The transverse-field Ising model on a pair of 5-rings joined by one bond, at Γ = 1

With Pauli matrices on 10 sites, H = C − Γ Σ Xᵢ and C = Σ J ZᵢZⱼ over 11 bonds:
J = 1 on 1–2, 1–5, 1–6, 2–3, 3–4, 4–5, 6–7, 6–10, 7–8, 8–9, 9–10
Bound the lowest energy E₀.

Bounds are rounded outwards (lower ones down, upper ones up), and the values g(b) are rounded down before they are summed. Errors come from the printed bounds.

C is least, −7, in 50 configurations, such as {2,5,6,8} down, which frustrates 3–4, 9–10. So −7 − 10×1 = −17 ≤ E₀ ≤ −10, the energy with every X = 1. Give each site half of its bonds' energy, of size at most ½Σ|J|. Xᵢ anticommutes with that, so E₀ ≥ −8×√(1² + 1²) − 2×√(1² + 1.5²) ≥ −14.920. That ignores frustration. Sharing out only 0.75C, and bounding the rest by C's minimum, E₀ ≥ −0.25×7 − 8×√(1² + 0.75²) − 2×√(1² + 1.125²) ≥ −14.761.

No off-diagonal element is positive, so E₀ ≥ min Hψ/ψ over configurations, for any ψ > 0 (Barta). Take ψ = r^(C/2) with r = 0.671. If flipping site i raises C by 2bᵢ, then Hψ/ψ = Σ g(bᵢ) with g(b) = −b/2 − 0.671ᵇ, which is at least −1.803 at b = 3, −1.451 at 2, −1.171 at 1, −1 at 0, −0.991 at −1, −1.222 at −2, −1.811 at −3. The worst configuration at each value of C:
C | configurations | down spins of the worst | Hψ/ψ
−7 | 50 | {2,5,6,8} | 2g(3) + 4g(2) + 4g(0) ≥ −13.41
−5 | 50 | {2,4,7,9} | 6g(2) + 2g(0) + 2g(−1) ≥ −12.688
−3 | 200 | {2,5,6} | 2g(3) + 2g(2) + 4g(0) + 2g(−2) ≥ −12.952
−1 | 200 | {2,4,8} | 4g(2) + 3g(0) + g(−1) + g(−2) + g(−3) ≥ −12.828
1 | 220 | {1,3} | g(3) + 2g(2) + 2g(0) + g(−1) + 4g(−2) ≥ −12.584
3 | 220 | {2,4} | 3g(2) + g(0) + g(−1) + 4g(−2) + g(−3) ≥ −13.043
5 | 40 | {1} | g(3) + 2g(0) + g(−1) + 6g(−2) ≥ −12.126
7 | 40 | {3} | g(2) + 2g(0) + 5g(−2) + 2g(−3) ≥ −13.183
9 | 2 | {1…5} | 2g(−1) + 8g(−2) ≥ −11.758
11 | 2 | {} | 8g(−2) + 2g(−3) ≥ −13.398
So Barta's bound is E₀ ≥ −13.41.

The eigenvector certifies −12.64747 ≤ E₀ ≤ −12.64746. It has mean X ≈ 0.77, and weight ≈ 0.53 on the 50 minima of C. Optimized Barta and Rayleigh bounds, with sizes counted after symmetry, and errors from that upper end relative to the 2.64746 that it gains below −10:
  log ψ ∝ C (1 parameter): −13.404 (29%) and −12.568 (3.0%)
  a weight per bond (4 parameters): −13.320 (25%) and −12.577 (2.7%)
  + ZᵢZⱼ at distance 2 (8 parameters): −12.880 (8.8%) and −12.637 (0.40%)
  + all ZᵢZⱼ (12 parameters): −12.803 (5.9%) and −12.6436 (0.15%)
  + any function of each bᵢ (13 parameters): −12.748 (3.8%) and −12.6456 (0.070%)
Minimizing ⟨H⟩ subject only to ⟨O†O⟩ ≥ 0 needs no enumeration. It gives −13.010 (14%; 39 moments) with O spanned by 1 and single Paulis, −13.010 (14%; 69 moments) with bond ZZ too and −12.717 (2.6%; 324 moments, 0.2 s) with all bond strings.

The two simple lower bounds at other fields, each retuned, with wC shared out among the sites and the rest bounded by C's minimum:
Γ | w | anticommutation ≥ | r | Barta ≥ | E₀ ≤
0.25 | 0.2 | −8.95 | 0.42 | −8.22 | −7.99
3 | 1 | −32.01 | 0.8544 | −31.51 | −30.92
10 | 1 | −100.63 | 0.9519 | −100.50 | −100.27